Freezing one spin at a time: a lower bound for the dication of 4-vinylbiphenyl in the Hubbard model

The neutral parent is C₁₄H₁₂, with the SMILES C=Cc1ccc(-c2ccccc2)cc1. Its 14 carbons, numbered in that order, have one π orbital each, and the 15 bonds are 1–2–…–12, 13–14, 3–14, 6–13 and 7–12. The Hamiltonian is H = −t Σ hᵢⱼ + U Σ nᵢ↑nᵢ↓, where hᵢⱼ = Σσ (c†ᵢσ cⱼσ + h.c.) hops along a bond. Here t = 1 and U = 3, so energies are in units of t.

We bound E₀, the lowest energy of this finite lattice model with 12 π electrons, from below using only 14×14 matrices.

Bounds are rounded outwards (lower ones down, upper ones up), unless marked “about”. Gaps and percentages come from the printed numbers.

The Hückel levels are ±2.307, ±2, ±1.536, ±1 (three times) and ±0.565, so 12 free electrons close a shell below a gap of 0.435. Minimizing the one-body part and the interaction separately gives about −17.69. From above, the best determinant found, which breaks spin symmetry with |n↑ − n↓| up to 0.63, gives −10.205 and a matrix-product state of bond dimension 200 gives E₀ ≤ −11.854, a correlation energy of 1.649.

Every multiplet has a state with six electrons of each spin. Write H = H↑ + H↓, where H↑ has the up spins' one-body terms and half of the interaction. The down electrons don't move in H↑ (a Falicov–Kimball model), so its minimum is found by freezing them on six atoms, raising those by 1.5, and filling the lowest six levels. H↓ has the same minimum. There are 3,003 patterns, in 1,127 symmetry classes, and all were bounded in interval arithmetic in 0.1 s. These are the lowest eight and the highest two. A bond is cut if just one of its ends holds a frozen electron.

frozen on | equivalent patterns | bonds cut | moving electrons there | energy ≥
{1, 2, 4, 8, 12, 14} | 1 | 9 | 1.04 | −6.3922
{1, 2, 4, 6, 8, 14} | 2 | 10 | 1.09 | −6.3902
{1, 2, 4, 8, 10, 14} | 2 | 9 | 1.05 | −6.3895
{1, 2, 4, 6, 10, 14} | 1 | 10 | 1.09 | −6.3822
{1, 2, 4, 6, 9, 14} | 2 | 10 | 1.10 | −6.3677
{1, 2, 4, 8, 10, 12} | 2 | 9 | 1.05 | −6.3630
{1, 2, 4, 6, 8, 12} | 2 | 10 | 1.09 | −6.3605
{1, 2, 4, 9, 11, 14} | 1 | 9 | 1.06 | −6.3554
{3, 4, 5, 8, 9, 10} | 4 | 5 | 1.35 | −5.6009
{7, 8, 9, 10, 11, 12} | 1 | 1 | 1.64 | −5.5679

With {1, 2, 4, 8, 12, 14} frozen, the filled levels are −2.034, −1.619, −1.190, −0.549 and −0.500 (twice), and the next is 0.624. Before rounding, the filled levels add up to the table's first energy, so E₀ ≥ 2×(−6.3922) = −12.7844. That closes 84% of the distance from −17.69 to the upper bound and leaves 56% of the correlation energy.

Nothing yet makes the frozen and the moving electrons share one density, as the two spins do at Sᶻ = 0 in any multiplet. Adding Σ wᵢ(nᵢ↑ − nᵢ↓) to H↑ and subtracting it from H↓ leaves H unchanged, and keeps the halves mirror images. A moving electron now pays wᵢ and a frozen one −wᵢ. The table gives mean densities per spin and atom for the pattern above, each rounded on its own, and tuned values of w, with w₁ = 0.

equivalent atoms | frozen | moving | trial state | w
1 | 1 | 0.02 | 0.40 | 0
2 | 1 | 0.14 | 0.42 | 0.1
3 | 0 | 0.66 | 0.39 | 0.13
4, 14 | 1 | 0.21 | 0.45 | 0.09
5, 13 | 0 | 0.69 | 0.44 | 0.1
6 | 0 | 0.46 | 0.40 | 0.11
7 | 0 | 0.67 | 0.42 | 0.12
8, 12 | 1 | 0.23 | 0.44 | 0.09
9, 11 | 0 | 0.66 | 0.46 | 0.11
10 | 0 | 0.48 | 0.41 | 0.08

lowest patterns now | bonds cut | filled levels' sum ≥ | Σw over the pattern | energy ≥
{1, 2, 4, 6, 9, 14} | 10 | −5.7580 | 0.5 | −6.2580
{2, 4, 5, 9, 13, 14} | 8 | −5.6671 | 0.59 | −6.2571
{5, 7, 8, 10, 11, 13} | 9 | −5.6564 | 0.6 | −6.2564
{2, 4, 5, 7, 13, 14} | 9 | −5.6560 | 0.6 | −6.2560
{3, 5, 7, 8, 10, 11} | 10 | −5.6217 | 0.63 | −6.2517
{1, 3, 4, 6, 8, 13} | 9 | −5.7308 | 0.52 | −6.2508

So E₀ ≥ 2×(−6.2580) = −12.5160, and the gap shrinks by 29%, to 40% of the correlation energy. For other U and electron numbers N the same steps give:

U | N | a lowest pattern at w = 0 | bonds cut | E₀ ≥ | with tuned w | E₀ ≤ (determinant)
−4 | 12 | {3, 5, 7, 9, 11, 13} | 14 | −33.315 | −33.059 | −30.528
0.5 | 12 | {1, 2, 3, 4, 6, 14} | 5 | −16.588 | −16.477 | −16.379
2 | 12 | {1, 2, 4, 6, 8, 14} | 10 | −14.013 | −13.788 | −12.495
4 | 12 | {1, 2, 4, 8, 12, 14} | 9 | −11.866 | −11.534 | −8.594
8 | 12 | {1, 2, 4, 8, 12, 14} | 9 | −9.735 | −9.254 | −5.762
16 | 12 | {1, 5, 9, 10, 11, 13} | 7 | −8.324 | −7.830 | −4.546
3 | 10 | {1, 2, 4, 5, 14} | 5 | −13.515 | −13.052 | −10.903
3 | 14 | {1, 3, 5, 7, 9, 11, 13} | 15 | −11.420 | −11.420 | −8.851